Stability against breakup of charges (−3, +4, +3, −3) of masses (2, 1, 1, 1) in a plane

Four point charges move in a continuous plane, with H = Σ pᵢ²/2mᵢ + Σᵢ<ⱼ qᵢqⱼ/rᵢⱼ and ħ = 1. Particles 1 to 4 have charges −3, +4, +3, −3 and masses 2, 1, 1, 1. E is the bottom of the spectrum, at zero total momentum. Labels such as 12 name groups of particles. Is there a bound state, and by how much?

All bounds are rounded outwards (lower ones down, upper ones up), with T and the required −V rounded up. Percentages come from the printed numbers and, except the first trial function's, are rounded down.

By the HVZ theorem the continuum starts at the lowest breakup into two fragments. A trial energy proves binding only against lower bounds on those. A fragment with no attraction counts as 0, and a pair with attraction −g/r and ν = 1/mᵢ + 1/mⱼ has −2g²/ν. Triples are bounded below by a verified local energy (Barta) or by their pairs. Upper bounds come from Gaussians or from their own breakups. Rounded outwards:
12: g = 12, ν = 1.5, energy −192
13: g = 9, ν = 1.5, energy −108
24: g = 12, ν = 2, energy −144
34: g = 9, ν = 2, energy −81
123: [−192.392, −192.000], not shown to be below its pair 12
124: [−224.121, −222.962], at least 16% below its pair 12
134: [−111.587, −110.952], at least 2.7% below its pair 13
234: [−144.395, −144.000], not shown to be below its pair 24

The breakups are:
fragments | their charges | energy
12 + 34 | +1, 0 | −273
13 + 24 | 0, +1 | −252
124 + 3 | −2, +3 | [−224.121, −222.962]
123 + 4 | +4, −3 | [−192.392, −192.000]
234 + 1 | +4, −3 | [−144.395, −144.000]
134 + 2 | −3, +4 | [−111.587, −110.952]
14 + 23 | −6, +7 | 0
The lowest is 12 + 34.

A first trial function is exp(−Σ aᵢⱼrᵢⱼ²), with a₁₂ = 100, a₁₃ = 0.38, a₂₄ = 0.38, a₃₄ = 32 and the rest zero. Its kinetic energy is Σaν ≈ (100 × 1.5 + 0.38 × 1.5 + 0.38 × 2 + 32 × 2) ≈ 215.3. Each ⟨1/r⟩ is √(2π/Ω), where Ω is the pair's resistance in a network of conductances aᵢⱼ: Ω₁₂ = 0.009981, Ω₁₃ = 1.326, Ω₁₄ = 1.326, Ω₂₃ = 1.326, Ω₂₄ = 1.326, Ω₃₄ = 0.03107. The potential energy is −12 × 25.09 − 9 × 2.177 + 9 × 2.177 + 12 × 2.177 − 12 × 2.177 − 9 × 14.22 ≈ −429.1. The total, about −213.8, is 22% short of −273.000.

Sums of such Gaussians, with every aᵢⱼ locally optimized as a random search adds terms, under a growing cap on their widths, give in ball arithmetic the upper bounds U. Margins are relative, and rounded down.
Gaussians | U | margin below −273.000 | seconds
1 | −214.2 | −21.6% | 0.04
3 | −258.4 | −5.35% | 0.1
8 | −271.3 | −0.623% | 0.4
20 | −288.709 | 5.75% | 0.9
60 | −292.236 | 7.04% | 1.8
200 | −292.655 | 7.19% | 6.2

U first passes −273.000 with 20 Gaussians. The system is bound, by at least 19.6. A separate splitting of H into triples gives E ≥ −343.02, so the binding energy is at most 70.1.

In the last trial state (⟨1/r⟩ is rounded so as to raise the energy, and ⟨r⟩ is uncertified):
pairs | qᵢqⱼ | ⟨1/r⟩ | ⟨r⟩ | ⟨r⟩ of the pair alone
12 | −12 | 26.579 | 0.0813 | 0.0625
13 | −9 | 15.395 | 0.135 | 0.0833
14 | +9 | 11.249 | 0.141 | –
23 | +12 | 9.7587 | 0.159 | –
24 | −12 | 17.228 | 0.123 | 0.0833
34 | −9 | 15.489 | 0.126 | 0.111
Its potential energy is thus V ≤ −585.29, and its kinetic energy is found to be T ≤ 118.96/m₁ + 120.47/m₂ + 51.392/m₃ + 61.325/m₄. For other masses the same state, best dilated, gives E ≤ −V²/(4T). That proves binding if it's below each breakup whose fragments don't have opposite charges, since a 1/r tail binds any that do. For example:
change | T | E ≤ | those breakups ≥ | verdict
m₁ × 0.8 | 307.54 | −278.47 | −258.24 (12 + 34) | bound
m₁ × 1.25 | 280.78 | −305.01 | −286.72 (12 + 34) | bound
m₂ × 0.8 | 322.79 | −265.31 | −245.58 (12 + 34) | bound
m₂ × 1.25 | 268.58 | −318.86 | −302.54 (12 + 34) | bound
m₃ × 0.8 | 305.52 | −280.31 | −264.00 (12 + 34) | bound
m₃ × 1.25 | 282.39 | −303.27 | −282.00 (12 + 34) | bound
m₄ × 0.8 | 308.00 | −278.05 | −264.00 (12 + 34) | bound
m₄ × 1.25 | 280.41 | −305.41 | −282.00 (12 + 34) | bound
At the original masses it's enough that −V ≥ 565.33 > √(4 × 292.67 × 273.000). The repulsions add up to at most 218.4 and can only raise thresholds, so they could all be 9.1% stronger.